The monomer–dimer gas on a three-dimensional net with coordination 3, 4 and 6

The infinite net has sites A to E in each cell (r₁,r₂,r₃). The bonds are A–B, A–B(−1,0,0), A–C, A–D(0,−1,0), B–B(0,0,1), B–C, B–E(0,−1,0), C–D, C–E, D–E(−1,0,0) and their translates, where a bare letter means cell 0. Dimers cover bonds, no two sharing a site, with activity z = 1/4. Bound the pressure p = lim (ln Z)/N per site.

Bounds are rounded outwards (lower ones down, upper ones up). Gaps and percentages come from the printed numbers.

By Heilmann–Lieb the matching polynomial's roots are real, with squares x ≤ 4(6 − 1) = 20. So p is the mean of g(x) = ½ ln(1 + (1/4)x), whose derivatives alternate in sign. By Godsil, ⟨xᵏ⟩ counts closed walks of length 2k on the tree of self-avoiding paths.

From A, the paths of 1, 2, … steps number 4, 15, 48, 146, 451, and the closed walks of 2, 4, … steps 4, 4² + 2×5 + 3 + 2 = 31, 4³ + 2×4×15 + 2×5² + 3² + 2² + 48 = 295, then 3114 and 34983.
From B, the paths of 1, 2, … steps number 6, 21, 62, 182, 561, and the closed walks of 2, 4, … steps 6, 6² + 3×3 + 2×5 + 2 = 57, 6³ + 2×6×21 + 3×3² + 2×5² + 2² + 62 = 611, then 6940 and 81669.
From C, the paths of 1, 2, … steps number 4, 12, 40, 138, 420, and the closed walks of 2, 4, … steps 4, 4² + 3 + 5 + 2×2 = 28, 4³ + 2×4×12 + 3² + 5² + 2×2² + 40 = 242, then 2376 and 25356.
From D, the paths of 1, 2, … steps number 3, 8, 31, 105, 331, and the closed walks of 2, 4, … steps 3, 3² + 2×3 + 2 = 17, 3³ + 2×3×8 + 2×3² + 2² + 31 = 128, then 1147 and 11513.
From E, the paths of 1, 2, … steps number 3, 10, 35, 111, 353, and the closed walks of 2, 4, … steps 3, 3² + 5 + 3 + 2 = 19, 3³ + 2×3×10 + 5² + 3² + 2² + 35 = 160, then 1567 and 16779.
With one ring of 3 bonds per cell, the mean first departs from that on the tree of all non-reversing paths at k = 3: 1442/5 − 6×1/5 = 1436/5.

For k = 0, 1, …, the moments mₖ = ⟨xᵏ⟩ begin 1, 4, 152/5, 1436/5, 15144/5, 34060, 1995068/5, 4806498. The means of (20 − x)xᵏ begin 16, 248/5, 1604/5, 13576/5, 26516, 1410932/5.

A Gauss, Radau or Lobatto rule replaces the spectrum by a few weighted nodes with the same moments up to order K, fixing none, one or both ends of x's range as nodes. The others are the roots of a polynomial that is orthogonal under the weight which vanishes at those ends. The rule integrates a Hermite interpolant of g, whose remainder has one sign, so rules with a node at 0 give lower bounds and the others upper bounds.
K = 1: Lobatto gives (4/5) g(0) + (1/5) g(20), so p ≥ 0.179.
   Gauss gives g(4), so p ≤ 0.347.
K = 2: Radau gives (9/19) g(0) + (10/19) g(38/5), so p ≥ 0.280.
   Radau gives (160/169) g(31/10) + (9/169) g(20) ≈ 0.272 + 0.048, so p ≤ 0.320.
K = 3: Lobatto gives 0.4166 g(0) + 0.5667 g(401/62) + 0.01673 g(20) ≈ 0 + 0.2726 + 0.0150, so p ≥ 0.287.
   Gauss, from the roots of 10x² − 115x + 156, gives 0.7094 g(1.571) + 0.2906 g(9.929) ≈ 0.118 + 0.181, so p ≤ 0.299.
K = 4: Radau, from the roots of 351x² − 5288x + 14987, gives 0.3006 g(0) + 0.5189 g(3.785) + 0.18048 g(11.280) ≈ 0 + 0.1728 + 0.1209, so p ≥ 0.2937.
   Radau, from the roots of 4176x² − 43018x + 49627, gives 0.65788 g(1.3237) + 0.33688 g(8.9775) + 0.005241 g(20) ≈ 0.09404 + 0.19824 + 0.00470, so p ≤ 0.2970.
K = 5: Lobatto, from the roots of 49627x² − 693996x + 1771909, gives 0.2779 g(0) + 0.507505 g(3.36097) + 0.213013 g(10.6233) + 0.001569 g(20) ≈ 0 + 0.154763 + 0.138067 + 0.001406, so p ≥ 0.29423.
   Gauss, from the roots of 22527x³ − 417276x² + 1857649x − 1215160, gives 0.5069 g(0.7875) + 0.367815 g(5.68291) + 0.12533 g(12.053) ≈ 0.04555 + 0.16259 + 0.08708, so p ≤ 0.29522.
K = 6: Radau, from the roots of 303790x³ − 6671399x² + 40782682x − 60971723, gives 0.2198 g(0) + 0.42659 g(2.2193) + 0.25938 g(7.2258) + 0.094207 g(12.515) ≈ 0 + 0.09414 + 0.13383 + 0.06679, so p ≥ 0.29476.
   Radau, from the roots of 12310855x³ − 215615436x² + 887219263x − 516442317, gives 0.4768 g(0.6947) + 0.37592 g(5.1940) + 0.14685 g(11.626) + 0.0004548 g(20) ≈ 0.03818 + 0.15643 + 0.10005 + 0.00041, so p ≤ 0.29507.

Gaps are relative to the last row's midpoint, p ≈ 0.295, and some odd K are skipped.
K | p ≥ | p ≤ | gap/p
6 | 0.29476 | 0.29507 | 0.11%
7 | 0.294810 | 0.294905 | 0.032%
8 | 0.294859 | 0.294891 | 0.011%
10 | 0.2948697 | 0.2948730 | 0.0011%
12 | 0.29487074 | 0.29487109 | 0.00012%
13 | 0.29487079 | 0.29487091 | 4.1×10⁻⁵%
These rules and 14 exact moments took 3 s. The Mayer series begins 1/2 − 19/40 + 359/480 − 1893/1280 ≈ −0.7060, with growing terms from the second on. At K = 8, knowing only x ≤ 40 gives p ≤ 0.294898, and having no ceiling p ≤ 0.294905, which multiply the gap by 1.2 and 1.4.

The covered share of the sites is ρ = ⟨zx/(1 + zx)⟩. Its derivatives in x alternate too, and the rules without the top node are Padé approximants. These are the first few.
ρ ≤ 4z/(1 + 4z) = 0.5000
ρ ≥ 20z/(5 + 38z) ≥ 0.3448
ρ ≤ (40z + 156z²)/(10 + 115z + 156z²) ≤ 0.4073
ρ ≥ (7020z + 52408z²)/(1755 + 26440z + 74935z²) ≥ 0.3855
ρ ≤ (450540z + 4921416z² + 6075800z³)/(112635 + 2086380z + 9288245z² + 6075800z³) ≤ 0.3934
K = 13 gives 0.3913157 ≤ ρ ≤ 0.3913174. The Bethe approximation, which ignores rings, gives p ≈ 0.29503, and that lies 0.054% of p above the upper bound.